Ground-state bootstrap of a Kerr oscillator with three-photon driving

A bosonic mode a has, with no cut-off on the number of quanta,
  H = a†²a² − a†a + 0.5(a†³ + a³) + (a†²a + a†a²).
Bound its lowest eigenvalue E₀ on both sides.

Bounds, including derived ones, are rounded outwards (lower ones down, upper ones up). Widths and growth factors come from the printed numbers, and keep two significant digits.

Means are taken in a ground state, averaged over complex conjugation, so they are real. The equation of motion is
  [a, H] = 2a†a² + 1.5a†² + 2a†a + a² − a
For y(m, n) = ⟨a†ᵐaⁿ⟩, stationarity is the recursion
  2(m − n) y(m + 1, n + 1) − 1.5n y(m + 2, n − 1) + (m − 2n) y(m + 1, n) + (2m − n) y(m, n + 1) + 1.5m y(m − 1, n + 2) + (m − n)(m + n − 2) y(m, n) − 1.5n(n − 1) y(m + 1, n − 2) − n(n − 1) y(m, n − 1) + m(m − 1) y(m − 1, n) + 1.5m(m − 1) y(m − 2, n + 1) − 0.5n(n − 2)(n − 1) y(m, n − 3) + 0.5m(m − 2)(m − 1) y(m − 3, n) = 0
Some of its first cases, as ⟨[O, H]⟩ = 0, are
  O = a: 2⟨a†a²⟩ + 2.5⟨a²⟩ + 2⟨a†a⟩ − ⟨a⟩ = 0
  O = a²: 4⟨a†a³⟩ + 2⟨a³⟩ + 7⟨a†a²⟩ + 5⟨a⟩ = 0
  O = a†a²: 2⟨a†²a³⟩ − 1.5⟨a⁴⟩ + 3⟨a†a³⟩ + 3⟨a†²a²⟩ + ⟨a†a²⟩ + 3⟨a²⟩ + 2⟨a†a⟩ = 0
  O = a³: 6⟨a†a⁴⟩ + 3⟨a⁴⟩ + 6⟨a†a³⟩ + 4.5⟨a†²a²⟩ + 3⟨a³⟩ + 6⟨a²⟩ + 9⟨a†a⟩ + 3 = 0
No operator lowers the ground energy, so ⟨O†[H, O]⟩ ≥ 0:
  O = a: −2⟨a†²a²⟩ − 1.5⟨a³⟩ − 3⟨a†a²⟩ + ⟨a†a⟩ ≥ 0
  O = a†: 2⟨a†²a²⟩ + 1.5⟨a³⟩ + 3⟨a†a²⟩ + 3⟨a†a⟩ + 4⟨a⟩ − 1 ≥ 0
  O = a†a: −4.5⟨a³⟩ − ⟨a†a²⟩ ≥ 0
  O = a²: −4⟨a†³a³⟩ − 3⟨a†a⁴⟩ − 6⟨a†²a³⟩ − 3⟨a³⟩ − 2⟨a†a²⟩ ≥ 0
  O = a†²: 4⟨a†³a³⟩ + 3⟨a†a⁴⟩ + 6⟨a†²a³⟩ + 24⟨a†²a²⟩ + 9⟨a³⟩ + 30⟨a†a²⟩ + 24⟨a†a⟩ + 24⟨a⟩ ≥ 0

By themselves, squares O†O with O above degree 2 add nothing, since their leading terms can't cancel. They count in the rows that impose both ⟨O†O⟩ ≥ 0 and ⟨O†[H, O]⟩ ≥ 0. The table has the least and greatest ⟨H⟩ that the constraints allow, for all O up to a degree, from exactly checked semidefinite duals. The width between them is relative to 0.0472, the best upper bound's gain over the best coherent state, whose energy is about −14.0911.

constraints | free moments | lower | upper | width | seconds
squares only | 8 | −14.1503 | none | — | 0.01
both, degree 2 | 8 | −14.1427 | −0.2967 | 290 | 0.03
both, degree 3 | 11 | −14.1383504 | −4.2050 | 210 | 0.05
both, degree 4 | 14 | −14.138343960 | −14.1273 | 0.23 | 0.08
both, degree 5 | 17 | −14.1383439215 | −14.1383439204 | 2.3×10⁻⁸ | 0.1

A trial state with 70 oscillator states gives E₀ ≤ −14.1383439214. With constraints left out at degree 4, each bound's distance from the opposite end of the best interval, [−14.1383439215, −14.1383439214], grows by the factor in brackets:

restriction | lower | upper
O above degree 2 only annihilates | −14.13865 (×7900) | −3.2898 (×980)
O above degree 2 has at most one creation operator | −14.1383478 (×100) | −13.7062 (×39)
⟨O†[H, O]⟩ ≥ 0 only to degree 3, stationarity kept | −14.138343978 (×1.5) | −14.0816 (×5.1)
⟨O†O⟩ only to degree 3 | −14.1383460 (×54) | −7.3372 (×620)

With ⟨H⟩ at most the trial state's energy, the constraints bound other means, beside uncertified values.

mean of | certified at degree 4 | an optimum with squares only
a†a | [6.02791, 6.02792] | 6.03
a†²a² | [36.16392, 36.16393] | 36.15
a† + a | [−4.90747, −4.90746] | −4.90
a†² + a² | [12.00940, 12.00941] | 12.00

The best coherent state, rounded to a = −2.5, gives E₀ ≤ −14.0625. The ratio ⟨a†²a²⟩/⟨a†a⟩² is in [0.9952, 0.9953], so the number distribution is narrower than Poisson's. The variance of a + a† is in [0.9819, 0.9821], below the vacuum's 1.